Adsorbed layer on the checkerboard lattice, with a hard core, V₄ and V₅′

The infinite checkerboard lattice consists of the integer points (x, y) with x + y odd, with metric R² = x² + y². Only symmetries that also keep the grid of points with x and y both even count. Each site has an occupation n = 0 or 1, and H = Σ V nᵢnⱼ, counting each pair once, with couplings labelled by symmetry class. No two particles may form a pair of class 1, 2, 2′ or 3. The particles model adatoms on the bridge sites of an fcc(100) face, ignoring any lower symmetry of the substrate.

class | R² | example | pairs per site
1 | 2 | (1,0) to (0,1) | 2
2 | 4 | (−1,0) to (1,0) | 1
2′ | 4 | (0,1) to (2,1) | 1
3 | 8 | (−1,0) to (1,2) | 2
4 | 10 | (3,0) to (0,1) | 4
5′ | 16 | (0,1) to (4,1) | 1

Bound the least energy per site E₀ at each coverage θ from 0 to close packing, for (V₄, V₅′) = (8, 3) and (4, −1).

With spatial averages θ = ⟨n⟩ and P = ⟨nᵢnⱼ⟩, the energy per site is E = 4V₄P₄ + V₅′P₅′. An inequality that holds in every state of a small cluster can be averaged over all the cluster's symmetry images. That makes it a linear constraint on these moments in any configuration, periodic or not. Below, a, b, c, … are the values on a cluster's sites, in order, and brackets give the classes of their pairs. Coexisting domains of two structures attain the chord between their points (θ, E). Kanamori's method proves a chord to be E₀ by writing E minus the chord as a sum of nonnegative terms.

For (8, 3), E = 32P₄ + 3P₅′. A search of periodic cells suggests these structures, with moments (θ, P₄, P₅′):
I: the empty lattice; (0, 0, 0); E = 0
II: particles only where 2x + y ≡ 0 mod 8 (8-site cell); (1/8, 0, 0); E = 0
III: particles only where 3x − y ≡ 1 mod 12 (12-site cell); (1/6, 1/24, 1/12); E = 19/12
IV: particles only where 2x − y ≡ 0 mod 5 (10-site √5×√5 cell); (1/5, 1/10, 0); E = 16/5

Chord I–II is exact, as E = 32P₄ + 3P₅′ ≥ 0.
On the 8-site cluster a (0,−1), b (−1,0), c (1,0), d (−2,1), e (0,1), f (2,1), g (−1,2), k (1,2) [ab, ac, ad, ae, af, bc, bd, be, bg, bk, ce, cf, cg, ck, de, dg, ef, eg, ek, fk, gk excluded; ag, ak, bf, cd, dk, fg in class 4; df in 5′], the integer N = a+b+c+d+e+f+g+k has ⟨N⟩ = 8θ and ⟨N²⟩ = 8θ + 12P₄ + 2P₅′, so (N−1)(N−2) ≥ 0 gives L₁ = 1 − 8θ + 6P₄ + P₅′ ≥ 0.
On the 10-site cluster a (1,−2), b (0,−1), c (2,−1), d (−1,0), e (1,0), f (−2,1), g (0,1), k (2,1), l (−1,2), m (1,2), add these lines, whose means follow the arrows:
  −(b + c + d + e + g + k + l + m) → −8θ
  ak + bl + bm + cd + cm + dk + fm + kl → 8P₄
  cl − af → 0, in a further class 6, with R² = 18
Over 31 allowed states the least sum is −1, so L₂ = 1 − 8θ + 8P₄ ≥ 0.
Chord II–III is exact, as E − (38θ − 19/4) = 3L₁ + (7/4)L₂ ≥ 0.
On a (1,0), b (0,1), c (4,1), d (1,2) [ab, ad, bd excluded; ac, cd in 4; bc in 5′], N = a+b−c+d has ⟨N⟩ = 2θ and ⟨N²⟩ = 4θ − 4P₄ − 2P₅′, so N(N−1) ≥ 0 gives L₃ = θ − 2P₄ − P₅′ ≥ 0.
Chord III–IV is exact, as E − ((97/2)θ − 13/2) = (13/2)L₁ + (7/2)L₃ ≥ 0.
Also 1/5 − θ = (1/5)L₁ + (3/5)L₃ + (2/5)P₅′, so IV is close-packed.

So at chemical potential μ the ground state has θ = 1/8 for 0 < μ < 38 and θ = 1/6 for 38 < μ < 97/2. A linear program at fixed θ also bounds E₀, starting from the range that the one-site moment leaves each term alone (Fréchet's inequalities). The table gives its bound at the θ of II, III and IV as larger clusters are admitted, and the worst gap there, relative to |E| = 16/5 of IV.

θ | 1/8 | 1/6 | 1/5 | gap
each term alone (Fréchet) | 0 | 0 | 0 | 100%
plus L on ≤ 4 sites | 0 | 0 | 0 | 100%
plus L on ≤ 8 sites | 0 | 19/12 | 16/5 | 0
plus L on ≤ 10 sites | 0 | 19/12 | 16/5 | 0

For (4, −1), E = 16P₄ − P₅′. The candidates are:
I: θ = 0, E = 0
V: particles only at (1,0), with periods (4,0), (0,4) (8-site 2×2 cell); (1/8, 0, 1/8); E = −1/8
III: θ = 1/6, E = 7/12
IV: θ = 1/5, E = 8/5

Chord I–V is exact, as E + θ = L₃ + 18P₄ ≥ 0.
Chord V–III is exact, as E − (17θ − 9/4) = (9/4)L₂ + L₃ ≥ 0.
Chord III–IV is exact, as E − ((61/2)θ − 9/2) = (9/2)L₁ + (11/2)L₃ ≥ 0.
So θ = 1/8 for −1 < μ < 17 and θ = 1/6 for 17 < μ < 61/2. At θ = 1/5 the linear program's bound, with Fréchet's inequalities always kept, drops from 8/5 to 23/20 without L₁ and 1 without L₃. No other single L matters there.

The searches whose results were kept took 0.1 s, with candidate clusters and inequalities already listed.